Bounds from concavity in the t–J–V model on a branched chain with three sites per cell at n = 1/2

Spin-½ electrons move on an infinite one-dimensional lattice with sites A, B and C in each cell, and the operators c are projected so that no site is doubly occupied. Each cell's bonds, with the far end's cell offset in brackets, are of three types:
  α: A–B
  β: A–C
  γ: B–B(1)
Coordination numbers are 2 for A, 3 for B, and 1 for C.

  H = Σ_bonds [−t T_ij + V n_i n_j + J(S_i·S_j − (1/4) n_i n_j)],

with T_ij = Σ_σ (c†_iσ c_jσ + h.c.), n_i = n_i↑ + n_i↓ and S_i the spin at i. Here t = 1, V = 3 and J = 1. There are n = 1/2 electrons per site, or 3/2 per cell, and e is the ground-state energy per site. What do energy bounds at other values of V prove about w = ⟨∂H/∂V⟩ per site, in any ground state at V = 3?

Bounds on e and w are rounded outwards (lower ones down, upper ones up). Gaps come from the printed numbers.

Here w = (1/3)⟨n_i n_j on α bonds⟩ + (1/3)⟨n_i n_j on β bonds⟩ + (1/3)⟨n_i n_j on γ bonds⟩, averaged over equivalent terms. The ground state at V = 3 is a trial state at any other V, so e(V) ≤ e(3) + (V − 3)w. A lower bound at a larger V therefore limits w from below, and one at a smaller V from above.

Lower bounds come from Anderson's argument. In a symmetry-averaged state equivalent terms have equal means, so one cell of H − μ Σ n_i has the same mean as any cluster operator h with the same total coefficient for each type of term. That mean is at least the lowest level of h over all particle numbers. The coefficients are optimized on the sites B0 A1 B1 C1 B2, and then on A0 B0 C0 A1 B1 C1 A2 B2 C2, there with T_ij and S_i·S_j allowed on further pairs, in 1 s a point. Sites are named by position, so B1 is site B of cell 1. Upper bounds are from matrix-product states of bond dimension up to 56. The gap between the two is given relative to the energy that the upper bound gains over uncorrelated sites, filled at random.

At V = 3, with sites numbered from 1 as listed, the coefficients on five sites, at μ = 2.09, round to
  h = −T_23 − T_24 − (T_13 + T_35)/2 + S_2·S_3 + S_2·S_4 + (S_1·S_3 + S_3·S_5)/2 + 2.75 n_2 n_3 + 2.75 n_2 n_4 + 2.75(n_1 n_3 + n_3 n_5)/2 − 2.09 n_2 − 0.96(n_1 + n_5)/2 − 1.13 n_3 − 2.09 n_4.
With 0, 1, 2, … electrons the lowest levels are about 0.00, −3.36, −4.526, −4.521, −3.76, 0.58. The proved minimum gives e ≥ [−4.5262 + 2.09 × 1.5]/3 ≥ −0.464.

At V = 6, the coefficients on five sites, at μ = 4.55, round to
  h = −T_23 − T_24 − (T_13 + T_35)/2 + S_2·S_3 + S_2·S_4 + (S_1·S_3 + S_3·S_5)/2 + 5.75 n_2 n_3 + 5.75 n_2 n_4 + 5.75(n_1 n_3 + n_3 n_5)/2 − 4.55 n_2 − 2.03(n_1 + n_5)/2 − 2.52 n_3 − 4.55 n_4.
The levels are about 0.00, −5.72, −7.846, −7.841, −6.53, 2.20. The proved minimum gives e ≥ [−7.8458 + 4.55 × 1.5]/3 ≥ −0.341. A separate certificate, not shown, has less rounded coefficients, and its own minimum over all particle numbers gives −0.340.

The table's other lower bounds, including all those on 9 sites, come from separate certificates that are not shown. Unless stated otherwise, what follows uses the better lower bound in each row.
V | lower bound, 5 sites | lower bound, 9 sites | upper bound | uncorrelated sites | gap
0 | −0.785 | −0.760 | – | – | –
0.75 | −0.671 | −0.643 | – | – | –
1.5 | −0.584 | −0.555 | −0.518 | 0.313 | 4.5%
2.25 | −0.517 | −0.486 | – | – | –
3 | −0.464 | −0.433 | −0.391 | 0.688 | 3.9%
4.5 | −0.388 | −0.361 | – | – | –
6 | −0.340 | −0.316 | −0.279 | 1.438 | 2.2%
9 | −0.285 | −0.267 | – | – | –
12 | −0.256 | −0.241 | – | – | –

The chords from V = 3 are:
  to 0: w ≤ (−0.391 + 0.760)/3 ≤ 0.123
  to 0.75: w ≤ (−0.391 + 0.643)/2.25 ≤ 0.112
  to 1.5: w ≤ (−0.391 + 0.555)/1.5 ≤ 0.110
  to 2.25: w ≤ (−0.391 + 0.486)/0.75 ≤ 0.127
  to 4.5: w ≥ (−0.361 + 0.391)/1.5 ≥ 0.020
  to 6: w ≥ (−0.316 + 0.391)/3 ≥ 0.025
  to 9: w ≥ (−0.267 + 0.391)/6 ≥ 0.020
  to 12: w ≥ (−0.241 + 0.391)/9 ≥ 0.016
So 0.025 ≤ w ≤ 0.110, from V = 6 and 1.5. The trial state has 0.065 (uncertified). With five sites the range is 0.017 to 0.125. The short chord to 4.5 is not the best, and over so small a step the gap 0.042 amounts to 0.028 in w.

At V = 1.5 the best chords go to 3 and 0: w ≥ (−0.433 + 0.518)/1.5 ≥ 0.056 and w ≤ (−0.518 + 0.760)/1.5 ≤ 0.162, against 0.107 in the trial state.
At V = 6 the best chords go to 12 and 3: w ≥ (−0.241 + 0.279)/6 ≥ 0.006 and w ≤ (−0.279 + 0.433)/3 ≤ 0.052, against 0.020 in the trial state.
Thus w falls by at least 0.004 from V = 1.5 to 6. Concavity also fills in the table: e(3.75) is at least the average of −0.433 and −0.361, so at least −0.397, and at most −0.391 + 0.75 × (0.110) ≤ −0.308.